Three-spin clusters in a Heisenberg magnet on a graph of six sites and eight bonds

Site i has spin sᵢ and spin vector Sᵢ (ħ = 1). Enclose the lowest eigenvalue E₀ of
  (a) H = 2S₁·S₂ + 2S₂·S₃ + 2S₂·S₄ + 4S₃·S₄ + 3S₃·S₅ + 3S₃·S₆ + 3S₄·S₅ + 3S₄·S₆, with all spins 1/2
  (b) H = 4S₁·S₂ + S₂·S₃ + S₂·S₄ + 4S₃·S₄ + 2S₃·S₅ + 2S₃·S₆ + 2S₄·S₅ + 2S₄·S₆, with all spins 1/2
  (c) H = 4S₁·S₂ + 4S₂·S₃ + 4S₂·S₄ + 3S₃·S₄ + 4S₃·S₅ + 4S₃·S₆ + 4S₄·S₅ + 4S₄·S₆, with all spins 1/2

Bounds are rounded outwards (lower ones down, upper ones up). Percentages come from the rounded numbers as printed.

(a) Giving each term its own lowest eigenvalue, E₀ ≥ −33/2. On the doublets of three spins ½, the swaps 2Sᵢ·Sⱼ + ½ act as reflections in mirrors 60° apart. So a cluster with couplings u, v, w has the levels −(u + v + w)/4 ± R/2, with R² = u² + v² + w² − uv − uw − vw, and a quartet at (u + v + w)/4. Split H into these parts:
  S₁·S₂ + S₂·S₃ has R² = 1 + 1 − 1 = 1, minimum −1
  S₁·S₂ + S₂·S₄ has R² = 1, minimum −1
  S₂·S₃ + S₂·S₄ + S₃·S₄ has R² = 1 + 1 + 1 − 1 − 1 − 1 = 0, minimum −3/4
  (3/2)S₃·S₄ + (3/2)S₃·S₅ + (3/2)S₄·S₅ has R² = 9/4 + 9/4 + 9/4 − 9/4 − 9/4 − 9/4 = 0, minimum −9/8
  (3/2)S₃·S₄ + (3/2)S₃·S₆ + (3/2)S₄·S₆ has R² = 0, minimum −9/8
  (3/2)S₃·S₅ + (3/2)S₃·S₆ has R² = 9/4 + 9/4 − 9/4 = 9/4, minimum −3/2
  (3/2)S₄·S₅ + (3/2)S₄·S₆ has R² = 9/4, minimum −3/2
The shared terms add up: 1 + 1 = 2 for S₁·S₂, S₂·S₃, S₂·S₄; 1 + 3/2 + 3/2 = 4 for S₃·S₄; 3/2 + 3/2 = 3 for S₃·S₅, S₄·S₅, S₃·S₆, S₄·S₆. So E₀ ≥ −8.

For an upper bound, take a + 2b − c − d, where a = (1,2)(3,5)(4,6), b = (1,2)(3,6)(4,5), c = (1,5)(2,3)(4,6), d = (1,6)(2,4)(3,5) are products of singlets (↑↓ − ↓↑)/√2. Between two of them, Sᵢ·Sⱼ is −3/4 or 3/4 times the overlap if their bonds link i to j in an odd or even number of steps, and otherwise 0. So
  ⟨a|H|a⟩ = (3/4)(−2 − 3 − 3) = −6
  ⟨a|b⟩ = 1/2, ⟨a|H|b⟩ = (3/8)(−2 + 4 − 3 − 3 − 3 − 3) = −15/4
  ⟨a|c⟩ = −1/2, ⟨a|H|c⟩ = (−3/8)(−2 − 2 − 3 − 3) = 15/4
  ⟨a|d⟩ = −1/2, ⟨a|H|d⟩ = (−3/8)(−2 − 2 − 3 − 3) = 15/4
  ⟨b|H|b⟩ = (3/4)(−2 − 3 − 3) = −6
  ⟨b|c⟩ = −1/4, ⟨b|H|c⟩ = (−3/16)(−2 − 2 − 2 + 4 − 3 − 3 − 3 − 3) = 21/8
  ⟨b|d⟩ = −1/4, ⟨b|H|d⟩ = (−3/16)(−2 − 2 − 2 + 4 − 3 − 3 − 3 − 3) = 21/8
  ⟨c|H|c⟩ = (3/4)(−2 − 3) = −15/4
  ⟨c|d⟩ = 1/4, ⟨c|H|d⟩ = (3/16)(−2 − 2 − 2 + 4 − 3 − 3 − 3 − 3) = −21/8
  ⟨d|H|d⟩ = (3/4)(−2 − 3) = −15/4
and ⟨H⟩ = [−6 + 4·(−15/4) − 2·(15/4) − 2·(15/4) + 4·(−6) − 4·(21/8) − 4·(21/8) − 15/4 + 2·(−21/8) − 15/4]/[1 + 4·(1/2) − 2·(−1/2) − 2·(−1/2) + 4 − 4·(−1/4) − 4·(−1/4) + 1 + 2·(1/4) + 1] = −125/18 ≤ −6.9444.

Hence −8 ≤ E₀ ≤ −6.9444, a gap of 15% of the trial energy's depth below the spectrum's mean (at 0). Numerically (uncertified) E₀ ≈ −6.9495, so the lower bound has over 99% of the slack.

(b) Term by term, E₀ ≥ −27/2. Split H into these parts:
  2S₁·S₂ + S₂·S₃ has R² = 4 + 1 − 2 = 3, minimum −3/4 − √3/2
  2S₁·S₂ + S₂·S₄ has R² = 3, minimum −3/4 − √3/2
  2S₃·S₄ + 2S₃·S₅ + 2S₄·S₅ has R² = 4 + 4 + 4 − 4 − 4 − 4 = 0, minimum −3/2
  2S₃·S₄ + 2S₃·S₆ + 2S₄·S₆ has R² = 0, minimum −3/2
Here 2 + 2 = 4 for S₁·S₂, S₃·S₄. So E₀ ≥ −9/2 − √3 ≥ −6.2321.

For an upper bound, take the state with
  the singlets S₁·S₂ = S₃·S₄ = −3/4
  S₅ᶻ = S₆ᶻ = 1/2
A bond between separate factors of the state gives ⟨Sᵢᶻ⟩⟨Sⱼᶻ⟩. This gives ⟨H⟩ = 4·(−3/4) + 4·(−3/4) = −6.

Hence −6.2321 ≤ E₀ ≤ −6, a gap of 3.9% of the trial energy's depth below the spectrum's mean (at 0). Numerically E₀ ≈ −6.0895, so the lower bound has 61% of the slack.

(c) Term by term, E₀ ≥ −93/4. Split H into these parts:
  2S₁·S₂ + 2S₂·S₃ has R² = 4 + 4 − 4 = 4, minimum −2
  2S₁·S₂ + 2S₂·S₄ has R² = 4, minimum −2
  2S₂·S₃ + 2S₂·S₄ + 2S₃·S₄ has R² = 0, minimum −3/2
  (1/2)S₃·S₄ + (1/2)S₃·S₅ + (1/2)S₄·S₅ has R² = 1/4 + 1/4 + 1/4 − 1/4 − 1/4 − 1/4 = 0, minimum −3/8
  (1/2)S₃·S₄ + (1/2)S₃·S₆ + (1/2)S₄·S₆ has R² = 0, minimum −3/8
  (7/2)S₃·S₅ + (7/2)S₃·S₆ has R² = 49/4 + 49/4 − 49/4 = 49/4, minimum −7/2
  (7/2)S₄·S₅ + (7/2)S₄·S₆ has R² = 49/4, minimum −7/2
Here 2 + 2 = 4 for S₁·S₂, S₂·S₃, S₂·S₄; 2 + 1/2 + 1/2 = 3 for S₃·S₄; 1/2 + 7/2 = 4 for S₃·S₅, S₄·S₅, S₃·S₆, S₄·S₆. So E₀ ≥ −53/4 = −13.25.

For an upper bound, take a + 2b − c − d, where a = (1,2)(3,5)(4,6), b = (1,2)(3,6)(4,5), c = (1,5)(2,3)(4,6), d = (1,6)(2,4)(3,5). Between two of them, Sᵢ·Sⱼ is −3/4 or 3/4 times the overlap if their bonds link i to j in an odd or even number of steps, and otherwise 0. So
  ⟨a|H|a⟩ = (3/4)(−4 − 4 − 4) = −9
  ⟨a|b⟩ = 1/2, ⟨a|H|b⟩ = (3/8)(−4 + 3 − 4 − 4 − 4 − 4) = −51/8
  ⟨a|c⟩ = −1/2, ⟨a|H|c⟩ = (−3/8)(−4 − 4 − 4 − 4) = 6
  ⟨a|d⟩ = −1/2, ⟨a|H|d⟩ = (−3/8)(−4 − 4 − 4 − 4) = 6
  ⟨b|H|b⟩ = (3/4)(−4 − 4 − 4) = −9
  ⟨b|c⟩ = −1/4, ⟨b|H|c⟩ = (−3/16)(−4 − 4 − 4 + 3 − 4 − 4 − 4 − 4) = 75/16
  ⟨b|d⟩ = −1/4, ⟨b|H|d⟩ = (−3/16)(−4 − 4 − 4 + 3 − 4 − 4 − 4 − 4) = 75/16
  ⟨c|H|c⟩ = (3/4)(−4 − 4) = −6
  ⟨c|d⟩ = 1/4, ⟨c|H|d⟩ = (3/16)(−4 − 4 − 4 + 3 − 4 − 4 − 4 − 4) = −75/16
  ⟨d|H|d⟩ = (3/4)(−4 − 4) = −6
and ⟨H⟩ = [−9 + 4·(−51/8) − 2·6 − 2·6 + 4·(−9) − 4·(75/16) − 4·(75/16) − 6 + 2·(−75/16) − 6]/[1 + 4·(1/2) − 2·(−1/2) − 2·(−1/2) + 4 − 4·(−1/4) − 4·(−1/4) + 1 + 2·(1/4) + 1] = −409/36 ≤ −11.3611.

Hence −13.25 ≤ E₀ ≤ −11.3611, a gap of 17% of the trial energy's depth below the spectrum's mean (at 0). Numerically E₀ ≈ −11.3731, so the lower bound has over 99% of the slack.